Blume–Capel model on the square bilayer, with J₁, J₁′, J₂, J₂′ and D

The infinite square bilayer consists of the integer points (x, y, z) with z = 0 or 1, with metric R² = x² + y² + z². Each site has a spin S = 0 or ±1, and H = Σ J SᵢSⱼ + Σ D Sᵢ², counting each pair once, with couplings labelled by symmetry class.

class | R² | example | pairs per site
1 | 1 | (0,0,0) to (1,0,0), Δz = 0 | 2
1′ | 1 | (0,0,0) to (0,0,1), Δz = ±1 | 1/2
2 | 2 | (0,0,0) to (1,0,1), Δz = ±1 | 2
2′ | 2 | (0,0,0) to (1,1,0), Δz = 0 | 2

Bound the ground-state energy per site, E₀, for (J₁, J₁′, J₂, J₂′, D) = (4, 4, 1, 3, 4), (−5, 3, −2, 3, 10), (4, 1, −1, 1, 1) and (4, −3, 1, 3, −1).

With spatial averages Q = ⟨S²⟩ and C = ⟨SᵢSⱼ⟩, the energy per site is E = 2J₁C₁ + (1/2)J₁′C₁′ + 2J₂C₂ + 2J₂′C₂′ + DQ. An inequality that holds in every state of a small cluster can be averaged over all the cluster's symmetry images. That makes it a linear constraint on these moments in any configuration, periodic or not. Below, a, b, c, … are the values on a cluster's sites, in order, and brackets give the classes of their pairs. Each step adds a constraint that the last optimum violates, and minimizes E again. The steps were picked from a wider search, with the final certificate known.

For (4, 4, 1, 3, 4), E = 4Q + 8C₁ + 2C₁′ + 2C₂ + 6C₂′. Term by term, E ≥ −18 at the moments (Q, C₁, C₁′, C₂, C₂′) = (0, −1, −1, −1, −1).
On the pair a (0,0,0), b (1,1,0) [in class 2′], a² + b² + 2ab ≥ 0 in all 3² states, so L₁ = Q + C₂′ ≥ 0. It was −1 at the last optimum; now linear programming gives E ≥ −14 at (1, −1, −1, −1, −1).
On the right triangle a (0,0,0), b (1,0,0), c (0,1,0) [ab, ac in class 1; bc in 2′], ab + ac + bc ≥ −1 in all 3³ states, so L₂ = 1 + 2C₁ + C₂′ ≥ 0. It was −2; now E ≥ −8 at (0, −1/2, −1, −1, 0).
On (0,0,0), (0,0,1) [in class 1′], a² + b² + 2ab ≥ 0 in all 3² states, so L₃ = Q + C₁′ ≥ 0. It was −1; now E ≥ −6 at (0, −1/2, 0, −1, 0).
On (1,0,0), (0,1,0), (0,0,1) [ac, bc in 2; ab in 2′], a² + b² + 2ab + ac + bc ≥ 0 in all 3³ states, so L₄ = Q + C₂ + C₂′ ≥ 0. It was −1; now E ≥ −4 at (0, −1, 0, −1, 1).
The certificate is E + 4 = 4L₂ + 2L₃ + 2L₄, in which no term is negative. From above, a search of periodic cells suggests S = −1 where y + z ≡ 0 mod 2; otherwise S = +1 (4-site cell). Per cell SᵢSⱼ sums to 0 over 8, −2 over 2, 0 over 8 and −8 over 8 pairs, and the moments are (1, 0, −1, 0, −1), so E₀ = −4.
Relative to the ordering energy (a uniformly random configuration’s energy minus this one’s), 8/3 + 4 = 20/3, the gap went 210%, 150%, 60%, 30%, 0, and dropping one constraint reopens it to 120% (L₂), 30% (L₃) or 30% (L₄). The simpler choice of S = 0 everywhere has moments (0, 0, 0, 0, 0), so the certificate's nonzero term is L₂ = 1, and it lies 4·1 = 4 above the lower bound.

For (−5, 3, −2, 3, 10), E = 10Q − 10C₁ + (3/2)C₁′ − 4C₂ + 6C₂′. With L₁ to L₄, E ≥ −14 at (0, 1, 0, 1, 0).
On (0,0,0), (1,0,0) [in class 1], the integer N = a−b has ⟨N⟩ = 0 and ⟨N²⟩ = 2Q − 2C₁, so N(N−1) ≥ 0 gives L₅ = Q − C₁ ≥ 0. It was −1; now E ≥ −23/2 at (1, 1, −1, 1, −1).
On the sites of L₂, (2a−b−c)(2a−b−c−1) ≥ 0 gives L₆ = 3Q − 4C₁ + C₂′ ≥ 0. It was −2; now E ≥ −13/2 at (1, 1/2, −1, 1, −1).
On the sites of L₄, (2c−a−b)(2c−a−b−1) ≥ 0 gives L₇ = 3Q − 4C₂ + C₂′ ≥ 0. It was −2; now E ≥ −9/2 at (1, 1/2, −1, 1/2, −1).
On the square a (0,0,0), b (1,0,0), c (0,1,0), d (1,1,0) [ab, ac, bd, cd in 1; ad, bc in 2′], N = b+c−a−d has ⟨N⟩ = 0 and ⟨N²⟩ = 4Q − 8C₁ + 4C₂′, so N(N−1) ≥ 0 gives L₈ = Q − 2C₁ + C₂′ ≥ 0. It was −1; now E ≥ 0 at (0, 0, 0, 0, 0).
The certificate is E = (3/2)L₃ + L₇ + 5L₈ + (1/2)Q. Take S = 0 everywhere. Per cell SᵢSⱼ sums to 0 over 4, 0 over 1, 0 over 4 and 0 over 4 pairs, which matches the optimum, so E₀ = 0.
Relative to the ordering energy, 20/3, the gap went 210%, 173%, 98%, 68%, 0, and dropping one constraint reopens it to 23% (L₃), 60% (L₇) or 68% (L₈). For general couplings the multipliers are J₁′/2 on L₃, −2J₁ − J₂ − 4J₂′ on L₅, −J₂/2 on L₇, (J₂ + 4J₂′)/2 on L₈ and (4J₁ − J₁′ + 4J₂ + 4J₂′ + 2D)/2 on Q. Varying J₂′ alone, the proof holds for 11/4 ≤ J₂′ ≤ 3.

For (4, 1, −1, 1, 1), E = Q + 8C₁ + (1/2)C₁′ − 2C₂ + 2C₂′. With L₁ to L₈, E ≥ −15/2 at (1, −1, −1, 1, 1).
The certificate is E + 15/2 = (11/6)L₂ + (1/2)L₃ + (1/6)L₇ + (13/3)(1 + C₁) + (4/3)(1 − C₂). Take S = −1 where x + y + z ≡ 0 mod 2; otherwise S = +1 (4-site cell). Per cell SᵢSⱼ sums to −8 over 8, −2 over 2, 8 over 8 and 8 over 8 pairs, which matches the optimum, so E₀ = −15/2.
Relative to the ordering energy, 2/3 + 15/2 = 49/6, dropping one constraint reopens the gap to 37% (L₂) or 6.1% (L₇). Dropping just L₃ costs nothing. As C₂′ = 1 + L₂ − 2(1 + C₁), and C₂′ ≤ 1 always, any configuration within ε of E₀ has 1 − (6/13)ε ≤ C₂′ ≤ 1.

For (4, −3, 1, 3, −1), E = −Q + 8C₁ − (3/2)C₁′ + 2C₂ + 6C₂′. With L₁ to L₈, E ≥ −17/2 at (1, −1/2, 1, −1, 0).
The certificate is E + 17/2 = 4L₂ + 2L₄ + 3(1 − Q) + (3/2)(1 − C₁′). Take S = −1 where y ≡ 0 mod 2; otherwise S = +1 (4-site cell). Per cell SᵢSⱼ sums to 0 over 8, 2 over 2, 0 over 8 and −8 over 8 pairs, and the moments are (1, 0, 1, 0, −1), so E₀ = −17/2.
Relative to the ordering energy, −2/3 + 17/2 = 47/6, dropping one constraint reopens the gap to 102% (L₂) or 26% (L₄). The simpler choice of S = 0 everywhere has moments (0, 0, 0, 0, 0), so the certificate's nonzero terms are L₂ = 1, 1 − Q = 1 and 1 − C₁′ = 1, and it lies 4·1 + 3·1 + (3/2)·1 = 17/2 above the lower bound.

The searches whose results were kept took 0.03 s, with candidate clusters and inequalities already listed.